Anticommuting sets for the Ising model in a tilted field on an infinite decorated chain of three sites per cell

Each site has a spin ½ with Pauli matrices X, Y, Z, and a string is a product of these. H is the sum of h over all shifts of the site numbers by multiples of 3. Enclose the ground-state energy per cell, e₀, for
  (a) h = −Z₁Z₂ − Z₁Z₃ − 2Z₂Z₆ − 2Z₃Z₅ − 3X₁ − X₂ − X₃ − Z₁ − Z₂ − Z₃
  (b) h = −2Z₁Z₂ − Z₁Z₃ − 2Z₂Z₆ − 2Z₃Z₅ − 4X₁ − 3X₂ − 2X₃ − 2Z₁ − Z₂ − Z₃
  (c) h = −Z₁Z₂ − Z₁Z₃ − Z₂Z₆ − Z₃Z₅ − X₁ − 2X₂ − 2X₃ − 2Z₁ − Z₂ − Z₃

Bounds are rounded outwards (lower ones down, upper ones up). Percentages come from the rounded numbers as printed.

(a) Giving each term its own lowest eigenvalue, e₀ ≥ −14. After averaging the state over shifts, a string and its shifts have the same mean. These terms anticommute:
  Z₁Z₂ with X₁, X₂
  Z₁Z₃ with X₁, X₃
  Z₂Z₆ with X₂, X₆
  Z₃Z₅ with X₃, X₅
  X₁ with Z₁
  X₂ with Z₂
  X₃ with Z₃
A sum Σ aP of mutually anticommuting strings squares to Σ a², so it is at least −√(Σ a²). Splitting the terms into such groups,
  −3X₁ − Z₁ ≥ −√(9 + 1) = −√10
  −X₂ − 2Z₂Z₆ ≥ −√(1 + 4) = −√5
  −X₃ − 2Z₃Z₅ ≥ −√(1 + 4) = −√5
  −Z₂ − Z₁Z₂ − Z₃ − Z₁Z₃ ≥ −4 (term by term)
and e₀ ≥ −4 − 2√5 − √10 ≥ −11.6345.

Putting a = ⟨P⟩ gives Σ⟨P⟩² ≤ 1 on any such set. These inequalities can be added with weights, even where the sets overlap. The weighted sets
  4 × {X₁, Z₁}
  3 × {X₂, Z₂}
  4 × {Z₁Z₂, X₁}
  3 × {X₃, Z₃}
  4 × {Z₁Z₃, X₁}
  6 × {Z₃Z₅, X₃}
  6 × {Z₂Z₆, X₂}
add up to 4⟨Z₁Z₂⟩² + 4⟨Z₁Z₃⟩² + 6⟨Z₂Z₆⟩² + 6⟨Z₃Z₅⟩² + 12⟨X₁⟩² + 9⟨X₂⟩² + 9⟨X₃⟩² + 4⟨Z₁⟩² + 3⟨Z₂⟩² + 3⟨Z₃⟩² ≤ 30. By Cauchy–Schwarz, with each squared coupling divided by its coefficient in that sum,
  ⟨h⟩² ≤ 30·(1/4 + 1/4 + 4/6 + 4/6 + 9/12 + 1/9 + 1/9 + 1/4 + 1/3 + 1/3) = 335/3,
so e₀ ≥ −10.5673.

For an upper bound, start from the state with X₁ = Z₂ = Z₃ = 1, repeated every three sites. With c = cos θ and s = sin θ, U = exp(iθG/2) has U†PU = cP + i·sPG if P anticommutes with G. Apply U, with all its repeats, in turn for
  G = Y₁, c₁ = 21/29, s₁ = 20/29
  G = Y₂, c₂ = 40/41, s₂ = −9/41
  G = Y₃, c₃ = 40/41, s₃ = −9/41
Only products of the fixed strings have nonzero means in the starting state, so ⟨Z₁Z₂⟩ = s₁c₂ = 800/1189, ⟨Z₁Z₃⟩ = s₁c₃ = 800/1189, ⟨Z₂Z₆⟩ = ⟨Z₃Z₅⟩ = c₂c₃ = 1600/1681, ⟨X₁⟩ = c₁ = 21/29, ⟨X₂⟩ = −s₂ = 9/41, ⟨X₃⟩ = −s₃ = 9/41, ⟨Z₁⟩ = s₁ = 20/29, ⟨Z₂⟩ = c₂ = 40/41, ⟨Z₃⟩ = c₃ = 40/41. This gives ⟨h⟩ = −800/1189 − 800/1189 − 2·(1600/1681) − 2·(1600/1681) − 3·(21/29) − 9/41 − 9/41 − 20/29 − 40/41 − 40/41 ≤ −10.4052.

Hence −10.5673 ≤ e₀ ≤ −10.4052, a gap of 1.6% of the trial energy's depth below the spectrum's mean (at 0). A ring of 12 sites gives −10.420 (uncertified).

(b) Term by term, e₀ ≥ −20. Grouping the terms,
  −4X₁ − 2Z₁ ≥ −√(16 + 4) = −2√5
  −3X₂ − 2Z₁Z₂ ≥ −√(9 + 4) = −√13
  −2X₃ − 2Z₃Z₅ ≥ −√(4 + 4) = −2√2
  −Z₂ − Z₃ − Z₁Z₃ − 2Z₂Z₆ ≥ −5 (term by term)
and e₀ ≥ −5 − 2√2 − 2√5 − √13 ≥ −15.9062.

The weighted sets
  4 × {X₁, Z₁}
  2 × {X₂, Z₂}
  4 × {Z₁Z₂, X₁}
  2 × {X₃, Z₃}
  2 × {Z₁Z₃, X₁}
  3 × {Z₃Z₅, X₃}
  1 × {Z₃Z₅, X₅}
  4 × {Z₂Z₆, X₂}
add up to 4⟨Z₁Z₂⟩² + 2⟨Z₁Z₃⟩² + 4⟨Z₂Z₆⟩² + 4⟨Z₃Z₅⟩² + 10⟨X₁⟩² + 7⟨X₂⟩² + 5⟨X₃⟩² + 4⟨Z₁⟩² + 2⟨Z₂⟩² + 2⟨Z₃⟩² ≤ 22. By Cauchy–Schwarz,
  ⟨h⟩² ≤ 22·(4/4 + 1/2 + 4/4 + 4/4 + 16/10 + 9/7 + 4/5 + 4/4 + 1/2 + 1/2) = 7073/35,
so e₀ ≥ −14.2157.

For an upper bound, take these blocks side by side (unnormalized, with Z = 1 on ↑), repeated every three sites:
  3|↑⟩ + |↓⟩ on site 1, with ⟨X₁⟩ = 3/5, ⟨Z₁⟩ = 4/5
  4|↑⟩ + |↓⟩ on site 2, with ⟨X₂⟩ = 8/17, ⟨Z₂⟩ = 15/17
  5|↑⟩ + |↓⟩ on site 3, with ⟨X₃⟩ = 5/13, ⟨Z₃⟩ = 12/13
A term's mean is the product of its parts' means in the blocks. This gives ⟨h⟩ = −2·(4/5)·(15/17) − (4/5)·(12/13) − 2·(15/17)·(12/13) − 2·(12/13)·(15/17) − 4·(3/5) − 3·(8/17) − 2·(5/13) − 2·(4/5) − 15/17 − 12/13 ≤ −13.3945.

Hence −14.2157 ≤ e₀ ≤ −13.3945, a gap of 6.1% of the trial energy's depth below the spectrum's mean (at 0). A ring of 12 sites gives −13.446.

(c) Term by term, e₀ ≥ −13. Grouping the terms,
  −X₁ − 2Z₁ ≥ −√(1 + 4) = −√5
  −2X₂ − Z₂ ≥ −√(4 + 1) = −√5
  −2X₃ − Z₃ ≥ −√(4 + 1) = −√5
  −Z₁Z₂ − Z₁Z₃ − Z₃Z₅ − Z₂Z₆ ≥ −4 (term by term)
and e₀ ≥ −4 − 3√5 ≥ −10.7083.

The weighted sets
  2 × {X₁, Z₁}
  1 × {X₂, Z₂}
  1 × {Z₁Z₂, X₂}
  1 × {X₃, Z₃}
  1 × {Z₁Z₃, X₃}
  1 × {Z₃Z₅, X₃}
  1 × {Z₂Z₆, X₂}
add up to ⟨Z₁Z₂⟩² + ⟨Z₁Z₃⟩² + ⟨Z₂Z₆⟩² + ⟨Z₃Z₅⟩² + 2⟨X₁⟩² + 3⟨X₂⟩² + 3⟨X₃⟩² + 2⟨Z₁⟩² + ⟨Z₂⟩² + ⟨Z₃⟩² ≤ 8. By Cauchy–Schwarz,
  ⟨h⟩² ≤ 8·(1 + 1 + 1 + 1 + 1/2 + 4/3 + 4/3 + 4/2 + 1 + 1) = 268/3,
so e₀ ≥ −9.4517.

For an upper bound, take these blocks side by side, repeated every three sites:
  7|↑⟩ + |↓⟩ on site 1, with ⟨X₁⟩ = 7/25, ⟨Z₁⟩ = 24/25
  4|↑⟩ + |↓⟩ on site 2, with ⟨X₂⟩ = 8/17, ⟨Z₂⟩ = 15/17
  4|↑⟩ + |↓⟩ on site 3, with ⟨X₃⟩ = 8/17, ⟨Z₃⟩ = 15/17
This gives ⟨h⟩ = −(24/25)·(15/17) − (24/25)·(15/17) − (15/17)·(15/17) − (15/17)·(15/17) − 7/25 − 2·(8/17) − 2·(8/17) − 2·(24/25) − 15/17 − 15/17 ≤ −9.0982.

Hence −9.4517 ≤ e₀ ≤ −9.0982, a gap of 3.9% of the trial energy's depth below the spectrum's mean (at 0). A ring of 12 sites gives −9.109.